Which solvable potential comes closest to the Yukawa (Debye–Hückel) potential?

In the continuum in three dimensions, H = −½∇² + V(r) in atomic units, with V(r) = −e^(−0.01r)/r. With n radial nodes, bound the levels (n = 0, ℓ = 0), (n = 1, ℓ = 0), (n = 1, ℓ = 1) and (n = 2, ℓ = 0) by pointwise comparison with solvable potentials. Errors, in brackets, are relative to the binding energy.

Bounds are rounded outwards (lower ones down, upper ones up); bounds on U − W may have an extra margin. Errors and the gap come from the printed numbers.

Let U be V plus the centrifugal term. If U − W ≥ c everywhere, min–max puts each level above c plus W's level, and U − W ≤ c puts it below. Each c is proved in interval arithmetic, for rounded parameters. Only some of the forms tried are listed. On each side the last is the best, leaving aside any that barely improves on a simpler one or whose fitted range far exceeds the state's radius. Errors are measured from the middle of the node count's interval.

For n = 0, ℓ = 0, U = −e^(−0.01r)/r, and a validated node count gives −0.4900746 < E < −0.4900745.
- The Coulomb form, W = ½[s(s − 1)/r² − b/r], has the level ½[−b²/(2n + 2s)²]. With s = 1 and b = 2: W = −1/r and U − W ≥ 0, tightest at r = ∞. Adding ½[−(2/2)²] ≈ −0.50000 gives E ≥ −0.5000 (2.0%).
- Kratzer, with s = 0.99 and b = 1.97: W = −0.00495/r² − 0.985/r and U − W ≥ −0.0014, tightest at r ≈ 0.66. Adding ½[−(1.97/1.98)²] ≈ −0.49496 gives E ≥ −0.4964 (1.3%).
- The oscillator form, W = ½[s(s − 1)/r² + b²r²], has the level ½[b(4n + 2s + 1)]. With s = 1 and b = 0.301: W = 0.0453005r² and U − W ≤ −0.6638, tightest at r ≈ 2.2. Adding ½[0.301·3] ≈ 0.4515 gives E ≤ −0.212 (57%).
- Coulomb, with s = 1 and b = 2: W = −1/r and U − W ≤ 0.01, tightest at r = 0. Adding ½[−(2/2)²] ≈ −0.5000000 gives E ≤ −0.490000 (0.015%).
- From above, the search found no gain from moving s away from 1 in the Coulomb and oscillator forms.
The gap is 1.3%. This is how far the two best curves lie from U:
r | 0.28 | 0.66 | 1.3 | 2.4 | 3.8
probability inside r | 2% | 15% | 48% | 86% | 98%
Kratzer, below | 0.0210 | 3×10⁻⁶ | 0.0027 | 0.0059 | 0.0076
Coulomb, above | 0.00001 | 0.00003 | 0.0001 | 0.0001 | 0.0002

For n = 1, ℓ = 0, U = −e^(−0.01r)/r, and a validated node count gives −0.115293286 < E < −0.115293285.
- Coulomb, with s = 1 and b = 2: W = −1/r and U − W ≥ 0, tightest at r = ∞. Adding ½[−(2/4)²] ≈ −0.12500 gives E ≥ −0.1250 (8.4%).
- Kratzer, with s = 0.98 and b = 1.96: W = −0.0098/r² − 0.98/r and U − W ≥ −0.00026, tightest at r ≈ 0.98 and ∞. Adding ½[−(1.96/3.96)²] ≈ −0.12249 gives E ≥ −0.1228 (6.5%).
- The Eckart form, W = ½[s(s − 1)α²/sinh²(αr) − bα coth(αr)], has the level ½[−b²/(2n + 2s)² − α²(n + s)²] if b > 2α(n + s)². With α = 0.012, s = 1 and b = 2: W = −0.012 coth(0.012r) and U − W ≥ 0.009993796, tightest at r ≈ 6.3. Adding ½[−(2/4)² − 0.024²] ≈ −0.125288000 gives E ≥ −0.11529421 (0.00080%).
- Coulomb, with s = 1 and b = 2: W = −1/r and U − W ≤ 0.01, tightest at r = 0. Adding ½[−(2/4)²] ≈ −0.125000 gives E ≤ −0.11500 (0.25%).
- Eckart, with α = 0.0099, s = 1 and b = 2: W = −0.0099 coth(0.0099r) and U − W ≤ 0.0100001, tightest at r = 0. Adding ½[−(2/4)² − 0.0198²] ≈ −0.1251960 gives E ≤ −0.115195 (0.085%).

For n = 1, ℓ = 1, U = −e^(−0.01r)/r + 1/r², and a validated node count gives −0.046154 < E < −0.046153.
- Kratzer, with s = 1.87 and b = 1.83: W = 0.81345/r² − 0.915/r and U − W ≥ 0, tightest at r ≈ 4.4 and ∞. Adding ½[−(1.83/5.74)²] ≈ −0.05082 gives E ≥ −0.0509 (10%).
- Eckart, with α = 0.012, s = 2 and b = 2: W = 0.000144/sinh²(0.012r) − 0.012 coth(0.012r) and U − W ≥ 0.00784757, tightest at r ≈ 6.4. Adding ½[−(2/6)² − 0.036²] ≈ −0.05620 gives E ≥ −0.0484 (4.9%).
- Oscillator, with s = 2 and b = 0.0104: W = 1/r² + 0.00005408r² and U − W ≤ −0.06244, tightest at r ≈ 21. Adding ½[0.0104·9] ≈ 0.04680 gives E ≤ −0.0156 (66%).
- Coulomb, with s = 2 and b = 1.99: W = 1/r² − 0.995/r and U − W ≤ 0.009017, tightest at r ≈ 10. Adding ½[−(1.99/6)²] ≈ −0.055001 gives E ≤ −0.04598 (0.38%).

For n = 2, ℓ = 0, U = −e^(−0.01r)/r, and a validated node count gives −0.0461989 < E < −0.0461988.
- Coulomb, with s = 1 and b = 2: W = −1/r and U − W ≥ 0, tightest at r = ∞. Adding ½[−(2/6)²] ≈ −0.05556 gives E ≥ −0.0556 (20%).
- Kratzer, with s = 0.96 and b = 1.95: W = −0.0192/r² − 0.975/r and U − W ≥ 0, tightest at r = ∞. Adding ½[−(1.95/5.92)²] ≈ −0.05425 gives E ≥ −0.0543 (18%).
- Eckart, with α = 0.012, s = 1 and b = 2: W = −0.012 coth(0.012r) and U − W ≥ 0.0099937, tightest at r ≈ 6.3. Adding ½[−(2/6)² − 0.036²] ≈ −0.0562036 gives E ≥ −0.046210 (0.024%).
- Coulomb, with s = 1 and b = 1.99: W = −0.995/r and U − W ≤ 0.009017, tightest at r ≈ 10. Adding ½[−(1.99/6)²] ≈ −0.055001 gives E ≤ −0.04598 (0.47%).

By these comparisons, the step from (n = 2, ℓ = 0) up to (n = 1, ℓ = 1) is between −0.0025 and 0.0003, which leaves their order open.